Laser alignment of 2-methoxypropene at 200 GW/cm²

Treat 2-methoxypropene (SMILES C=C(C)OC), with the dihedral C(also bonded to H and H)–C–O–C near 0°, as a rigid rotor with polarizabilities 9.34, 9.44 and 6.62 Å³ along its principal axes of inertia a, b and c (B3LYP/def2-SVPD), in a linearly polarized, nonresonant laser. With no angular momentum about the polarization, a state is a function of the polarization's direction n = (x, y, z) in that frame. In GHz, with L = −i n×∇ on the unit sphere, rounded rotational constants, a coupling of 0.3163 per Å³·GW/cm² and an isotropic shift dropped,

H = 8.98 L_x² + 4.07 L_y² + 2.9 L_z² − 172x² − 178y².

Ignoring nuclear spin, bound the ground level E, the distance δ to the lowest level that is odd under n → −n, and the alignment ⟨y²⟩. All claims are about this model, not about experiment.

Bounds, including derived ones, are rounded outwards (lower ones down, upper ones up). Percentages come from the printed numbers.

Write X = x², Y = y² and Z = z², so that X + Y + Z = 1. Since ‖(iL_x − w·yz)ψ‖² ≥ 0, L_x² ≥ w(Z − Y) − w²YZ for any real w, and cyclically for the other axes. The choices w = (−3.86, 5.03, −0.85) give

8.98 L_x² ≥ −34.6628(Z − Y) − 133.798408YZ,
4.07 L_y² ≥ 20.4721(X − Z) − 102.974663ZX,
2.9 L_z² ≥ −2.465(Y − X) − 2.09525XY,

so H ≥ U ≈ −149.063X − 145.802Y − 55.135Z − 133.798YZ − 102.975ZX − 2.095XY. A quadratic on a triangle is lowest at a corner, or at a stationary point of an edge or of the inside. The corners give −149.063, −145.802 and −55.135, and the stationary points −149.278 at (0, 0.839, 0.161), −149.262 at (0.956, 0, 0.044) and −149.287 at (0.355, 0.527, 0.117). Hence E ≥ −149.29, where the potential alone gives −178.

The table shows what each square is worth, with the other w's optimized again. If the w's add to zero, U is the local energy of the exponential of a quadratic form, as in Barta's method. Slack is the distance to the best upper bound below, −147.12338459, relative to the zero-point energy 30.9.

choice | bound | slack
all three free | −149.29 | 7.0%
sum zero: (−3.82, 4.83, −1.01) | −149.44 | 7.5%
without 8.98 L_x² | −169.6 | 73%
without 4.07 L_y² | −163.3 | 52%
without 2.9 L_z² | −150.71 | 12%

From above, |y|³ has ⟨y²⟩ = 7/9 and energy 11.88·9/5 − 178·7/9 − 172/9, so E ≤ −136.17, too high by 35% of the zero-point energy. To converge, keep the spherical harmonics of one parity up to degree J (Ritz's upper bound), and among the rest replace the potential by −178. That lowers H and leaves only degree J + 2 coupled, while higher degrees lie above 2.9(J + 4)(J + 5) − 178.

J (even, odd) | E | odd level | δ | time
0, 1 | [−183, −116] | [−164, −131] | [−48, 52] | 9 ms
2, 3 | [−151.3, −144.1] | [−146.1, −144.2] | [−2.0, 7.1] | 10 ms
4, 5 | [−147.20, −146.98] | [−145.227, −145.184] | [1.75, 2.02] | 10 ms
6, 7 | [−147.1242, −147.1209] | [−145.21440, −145.21392] | [1.9065, 1.9103] | 20 ms
8, 9 | [−147.123389, −147.123363] | [−145.2143048, −145.2143020] | [1.90905, 1.90909] | 20 ms
10, 11 | [−147.12338471, −147.12338459] | [−145.21430437, −145.21430435] | [1.90908, 1.90909] | 30 ms

This passes the three squares at J = 4. Without the laser δ would be 6.97, so it is now 0.27 of that. E is concave in the coefficient 178 of −y², with slope −⟨y²⟩. It is at least −146.494 at 176 and −147.798 at 180, and at most −147.123 midway. So (−146.494 + 147.123)/2 ≤ ⟨y²⟩ ≤ (−147.123 + 147.798)/2, and the b axis of 2-methoxypropene has 0.314 ≤ ⟨y²⟩ ≤ 0.338. The last Ritz state has means (0.583, 0.326, 0.092) for (X, Y, Z), uncertified.

Gaps and ratios use the printed bounds unless stated. Intermediate decimals and uncertified values are each rounded from full precision.